Order of two Bloch levels at k = (1/2, 0, 1/2) in a body-centred tetragonal lattice with space group I4/mmm

A particle in the infinite continuum has H = −∇² + V, with

V = −0.4 C₁ − 0.3 C₂
C₁ = cos x cos y
C₂ = cos x cos z + cos y cos z

The coordinates are the phases bᵢ·r of the conventional cell's reciprocal basis, so ∇² = ∂x² + ∂y² + 1.5∂z², with energies in units of ħ²b₁²/2m. Reciprocal vectors G = (h, j, l) have integer entries with h + j + l even, and |G|² = h² + j² + 1.5l².

At Bloch vector k = (1/2, 0, 1/2), sector A is even under (x, y, z) → (x, −y, z), and odd under (−x, −y, −z). Sector B is even under (x, −y, z) and (−x, −y, −z). Bound their lowest levels, E_A and E_B, and Δ = E_B − E_A.

Bounds are rounded outwards (lower ones down, upper ones up). Percentages, and bounds on Δ for this V, come from the printed numbers.

Term by term, V ≥ v = −(0.4×1 + 0.3×2) = −1.

Sector A has symmetrized waves of kinetic energy 0.625, 1.625, 2.625, …, of which 14 are needed.

function | kinetic energy t | mean square
f₁ = sin(x/2 + z/2) | 0.625 | 1/2
f₂ = sin(x/2 − z/2) cos y | 1.625 | 1/4
f₃ = sin(3x/2 − z/2) | 2.625 | 1/2
f₄ = sin(3x/2 + z/2) cos y | 3.625 | 1/4
f₅ = sin(x/2 − 3z/2) | 3.625 | 1/2
f₆ = sin(x/2 + z/2) cos 2y | 4.625 | 1/4
f₇ = sin(x/2 + 3z/2) cos y | 4.625 | 1/4
f₈ = sin(3x/2 + 3z/2) | 5.625 | 1/2
f₉ = sin(5x/2 + z/2) | 6.625 | 1/2
f₁₀ = sin(3x/2 − z/2) cos 2y | 6.625 | 1/4
f₁₁ = sin(5x/2 − z/2) cos y | 7.625 | 1/4
f₁₂ = sin(3x/2 + 3z/2) cos 2y | 9.625 | 1/4
f₁₃ = sin(5x/2 + z/2) cos 2y | 10.625 | 1/4
f₁₄ = sin(5x/2 + 3z/2) cos y | 10.625 | 1/4

C₁f₁ = −(1/2) f₂ + (1/2) f₄
C₂f₁ = −(1/4) f₁ + (1/2) f₂ + (1/4) f₃ − (1/4) f₅ + (1/2) f₇ + (1/4) f₈
Vf₁ = 0.075 f₁ + 0.05 f₂ − 0.075 f₃ − 0.2 f₄ + 0.075 f₅ − 0.15 f₇ − 0.075 f₈
C₁f₄ = (1/4) f₁ + (1/4) f₆ + (1/4) f₉ + (1/4) f₁₃
C₂f₄ = (1/4) f₂ + (1/4) f₃ + (1/4) f₇ + (1/4) f₈ + (1/4) f₁₀ + (1/4) f₁₁ + (1/4) f₁₂ + (1/4) f₁₄
Vf₄ = −0.1 f₁ − 0.075 f₂ − 0.075 f₃ − 0.1 f₆ − 0.075 f₇ − 0.075 f₈ − 0.1 f₉ − 0.075 f₁₀ − 0.075 f₁₁ − 0.075 f₁₂ − 0.1 f₁₃ − 0.075 f₁₄

So f₁ has energy θ = 0.625 + 0.075 = 0.7, and squared couplings (after normalization) w₂ = 0.05²/2 = 0.00125, w₃ = 0.075² = 0.005625, w₄ = 0.2²/2 = 0.02, w₅ = 0.075² = 0.005625, w₇ = 0.15²/2 = 0.01125 and w₈ = 0.075² = 0.005625. Orthogonal to f₁ and f₄, H ≥ t + v ≥ 1.625 − 1 = 0.625. So E = 0.6088 is a lower bound if the Schur complement of H − E on f₁ and f₄ is nonnegative. Each other function lowers that by at most the product of its couplings over t + v − E, which leaves 1/2 × [[a, b], [b, c]], with
a = 0.0912 − 0.00125/0.0162 − 0.005625/1.0162 − 0.005625/2.0162 − 0.01125/3.0162 − 0.005625/4.0162 ≥ 0.00058
c = 1.5081 − 0.0028125/0.0162 − 0.005625/1.0162 − 0.0078125/3.0162 − 0.005625/4.0162 − 0.0128125/5.0162 − 0.0028125/6.0162 − 0.0028125/8.0162 − 0.0078125/9.0162 ≥ 1.32072
|b| = |−0.1 + 0.001875/0.0162 − 0.005625/1.0162 − 0.005625/3.0162 − 0.005625/4.0162| ≤ 0.00694
As a > 0 and ac ≥ b², E_A ≥ 0.6088. From above, f₁ + u f₄ has energy (0.7 − 0.2 u + 1.8125 u²)/(1 + 0.5 u²), and u = 0.068 gives E_A ≤ 0.6932.

Sector B starts at t = 0.625, 1.625, 2.625, …, of which eleven are needed.

function | t | mean square
g₁ = cos(x/2 + z/2) | 0.625 | 1/2
g₂ = cos(x/2 − z/2) cos y | 1.625 | 1/4
g₃ = cos(3x/2 − z/2) | 2.625 | 1/2
g₄ = cos(3x/2 + z/2) cos y | 3.625 | 1/4
g₅ = cos(x/2 − 3z/2) | 3.625 | 1/2
g₆ = cos(x/2 + z/2) cos 2y | 4.625 | 1/4
g₇ = cos(x/2 + 3z/2) cos y | 4.625 | 1/4
g₈ = cos(3x/2 + 3z/2) | 5.625 | 1/2
g₉ = cos(3x/2 − z/2) cos 2y | 6.625 | 1/4
g₁₀ = cos(3x/2 − 3z/2) cos y | 6.625 | 1/4
g₁₁ = cos(x/2 − 3z/2) cos 2y | 7.625 | 1/4

C₁g₁ = (1/2) g₂ + (1/2) g₄
C₂g₁ = (1/4) g₁ + (1/2) g₂ + (1/4) g₃ + (1/4) g₅ + (1/2) g₇ + (1/4) g₈
Vg₁ = −0.075 g₁ − 0.35 g₂ − 0.075 g₃ − 0.2 g₄ − 0.075 g₅ − 0.15 g₇ − 0.075 g₈
C₁g₂ = (1/4) g₁ + (1/4) g₃ + (1/4) g₆ + (1/4) g₉
C₂g₂ = (1/4) g₁ + (1/4) g₂ + (1/4) g₄ + (1/4) g₅ + (1/4) g₆ + (1/4) g₇ + (1/4) g₁₀ + (1/4) g₁₁
Vg₂ = −0.175 g₁ − 0.075 g₂ − 0.1 g₃ − 0.075 g₄ − 0.075 g₅ − 0.175 g₆ − 0.075 g₇ − 0.1 g₉ − 0.075 g₁₀ − 0.075 g₁₁

Here θ = 0.625 − 0.075 = 0.55, and w₂ = 0.35²/2 = 0.06125, w₃ = 0.075² = 0.005625, w₄ = 0.2²/2 = 0.02, w₅ = 0.075² = 0.005625, w₇ = 0.15²/2 = 0.01125 and w₈ = 0.075² = 0.005625. Keeping g₁ and g₂, with E = 0.46 below 2.625 − 1:
a = 0.09 − 0.005625/1.165 − 0.025625/2.165 − 0.01125/3.165 − 0.005625/4.165 ≥ 0.0684
c = 0.545 − 0.01/1.165 − 0.0084375/2.165 − 0.018125/3.165 − 0.0078125/5.165 − 0.0028125/6.165 ≥ 0.5248
|b| = |−0.175 − 0.0075/1.165 − 0.013125/2.165 − 0.005625/3.165| ≤ 0.1893
As a > 0 and ac ≥ b², E_B ≥ 0.46. From above, g₁ + u g₂ has energy (0.55 − 0.35 u + 0.775 u²)/(1 + 0.5 u²), and u = 0.33 gives E_B ≤ 0.493.

So far −0.2332 ≤ Δ ≤ −0.1158, which already puts B lower. Now let P project on a sector's n functions of least kinetic energy, listed above or not. Ritz's upper bound ignores the rest. Schur's lower bound keeps the couplings to them, but lowers V to −1 among them. Aronszajn's lowers W = V + 1 ≥ 0 to WP(PWP)⁻¹PW, and also bounds the second level, which Temple's inequality needs.

sector | n | Ritz (upper) | Schur | Aronszajn | Temple | (upper − best lower)/splitting | time
A | 1 | 0.700 | 0.607 | 0.608 | no bound | 43% | 5 ms
A | 3 | 0.697 | 0.677 | 0.677 | 0.650 | 9.4% | 5 ms
A | 7 | 0.6840 | 0.6820 | 0.6820 | 0.6762 | 0.94% | 5 ms
A | 17 | 0.682418 | 0.682404 | 0.682404 | 0.682288 | 0.0066% | 5 ms
A | 41 | 0.68240532 | 0.68240530 | 0.68240530 | 0.68240521 | 9.4×10⁻⁶% | 9 ms
B | 1 | 0.55 | 0.32 | 0.35 | 0.19 | 94% | 4 ms
B | 3 | 0.487 | 0.463 | 0.464 | 0.432 | 11% | 5 ms
B | 7 | 0.4709 | 0.4687 | 0.4687 | 0.4623 | 1.0% | 5 ms
B | 17 | 0.469123 | 0.469105 | 0.469105 | 0.468971 | 0.0084% | 6 ms
B | 41 | 0.46910665 | 0.46910663 | 0.46910663 | 0.46910653 | 9.4×10⁻⁶% | 9 ms

Hence −0.21329869 ≤ Δ ≤ −0.21329865, and B is lower. Among all the levels at this k (uncertified), E_A is band 2 and E_B is band 1.

First-order perturbation theory gives Δ = −0.15. Second order gives 0.7 − 0.00125/1 − 0.005625/2 − 0.025625/3 − 0.01125/4 − 0.005625/5 ≈ 0.68346 for A, which is provably too high, by about 0.49% of |Δ|. For B it gives 0.55 − 0.06125/1 − 0.005625/2 − 0.025625/3 − 0.01125/4 − 0.005625/5 ≈ 0.47346, which is provably too high, by about 2.0% of |Δ|.

With λV in place of V, the two unrounded second-order sums predict Δ ≈ −0.15 λ − 0.06 λ².

λ | predicted | certified Δ
−1 | 0.0900 | [0.0981, 0.0982]
0.25 | −0.0413 | [−0.0414, −0.0413]
0.5 | −0.0900 | [−0.0907, −0.0906]
1 | −0.210 | [−0.214, −0.213]
2 | −0.540 | [−0.542, −0.541]
4 | −1.56 | [−1.35, −1.34]